Stability against breakup of ⁷Li K⁻ π⁻ μ⁻

Four point charges move in continuous three-dimensional space, with H = Σ pᵢ²/2mᵢ + Σᵢ<ⱼ qᵢqⱼ/rᵢⱼ and ħ = 1. Particles 1 to 4 are ⁷Li, K⁻, π⁻, μ⁻, with charges +3, −1, −1, −1 and masses 61.84, 4.672, 1.321, 1 in muon masses, so that energies are in muonic hartree. Only Coulomb forces act, and nothing decays. E is the bottom of the spectrum, at zero total momentum. Labels such as 12 name groups of particles. Is there a bound state, and by how much?

All bounds are rounded outwards (lower ones down, upper ones up). Percentages come from the printed numbers and, except the first trial function's, are rounded down.

By the HVZ theorem the continuum starts at the lowest breakup into two fragments. A trial energy proves binding only against lower bounds on those. A fragment with no attraction counts as 0, and a pair with attraction −g/r and ν = 1/mᵢ + 1/mⱼ has −g²/(2ν). Triples are bounded below by a verified local energy (Barta) or by their pairs. Upper bounds come from Gaussians or from their own breakups. Rounded outwards:
12 (⁷Li K⁻): g = 3, ν = 1/61.84 + 1/4.672, energy [−19.5473, −19.5472]
13 (⁷Li π⁻): g = 3, ν = 1/61.84 + 1/1.321, energy [−5.8202, −5.8201]
14 (⁷Li μ⁻): g = 3, ν = 1/61.84 + 1, energy [−4.4284, −4.4283]
123 (⁷Li K⁻ π⁻): [−22.3375, −22.2993], at least 14% below its pair 12
124 (⁷Li K⁻ μ⁻): [−21.6447, −21.5934], at least 10% below its pair 12
134 (⁷Li π⁻ μ⁻): [−8.3551, −8.3359], at least 43% below its pair 13

The breakups are:
fragments | their charges | energy
123 + 4 | +1, −1 | [−22.3375, −22.2993]
124 + 3 | +1, −1 | [−21.6447, −21.5934]
12 + 34 | +2, −2 | [−19.5473, −19.5472]
134 + 2 | +1, −1 | [−8.3551, −8.3359]
13 + 24 | +2, −2 | [−5.8202, −5.8201]
14 + 23 | +2, −2 | [−4.4284, −4.4283]
234 + 1 | −3, +3 | 0
The lowest is 123 + 4. If the lowest breakup has oppositely charged fragments, their 1/r tail binds them. Here every breakup is of that type. So the system is bound whatever a trial function gives.

A first trial function is exp(−Σ aᵢⱼrᵢⱼ²), with a₁₂ = 48, a₁₃ = 1.8, a₁₄ = 0.47 and the rest zero. Its kinetic energy is (3/2)Σaν ≈ (3/2)(48 × 0.2302 + 1.8 × 0.7732 + 0.47 × 1.016) ≈ 19.38. Each ⟨1/r⟩ is √(8/(πΩ)), where Ω is the pair's resistance in a network of conductances aᵢⱼ: Ω₁₂ = 0.02083, Ω₁₃ = 0.5556, Ω₁₄ = 2.128, Ω₂₃ = 0.5764, Ω₂₄ = 2.148, Ω₃₄ = 2.683. The potential energy is −3 × 11.06 − 3 × 2.141 − 3 × 1.094 + 2.102 + 1.089 + 0.9742 ≈ −38.72. The total, about −19.34, is 13% short of −22.3375.

Sums of such Gaussians, with every aᵢⱼ locally optimized as a random search adds terms, under a growing cap on their widths, give in ball arithmetic the upper bounds U. Margins are relative, and rounded down.
Gaussians | U | margin below −22.3375 | below −22.2993 (no proof) | seconds
1 | −19.33 | −13.5% | −13.4% | 0.07
3 | −22.05 | −1.29% | −1.12% | 0.2
8 | −22.82 | 2.16% | 2.33% | 0.7
20 | −23.0204 | 3.05% | 3.23% | 2.7
60 | −23.0680 | 3.27% | 3.44% | 6.9
200 | −23.0723 | 3.28% | 3.46% | 24
With one Gaussian, this search's gain over the function above is lost in the rounding.

U first passes −22.3375 with eight Gaussians. The system is bound, by at least 0.734. A separate splitting of H into triples gives E ≥ −23.178, so the binding energy is at most 0.879.

In the last trial state (⟨1/r⟩ is rounded so as to raise the energy, and ⟨r⟩ is uncertified):
pairs | qᵢqⱼ | ⟨1/r⟩ | ⟨r⟩ | ⟨r⟩ of the pair alone
12 | −3 | 12.919 | 0.117 | 0.115
13 | −3 | 2.5520 | 0.617 | 0.387
14 | −3 | 1.5628 | 1.03 | 0.508
23 | +1 | 2.3742 | 0.633 | –
24 | +1 | 1.5078 | 1.04 | –
34 | +1 | 1.0771 | 1.28 | –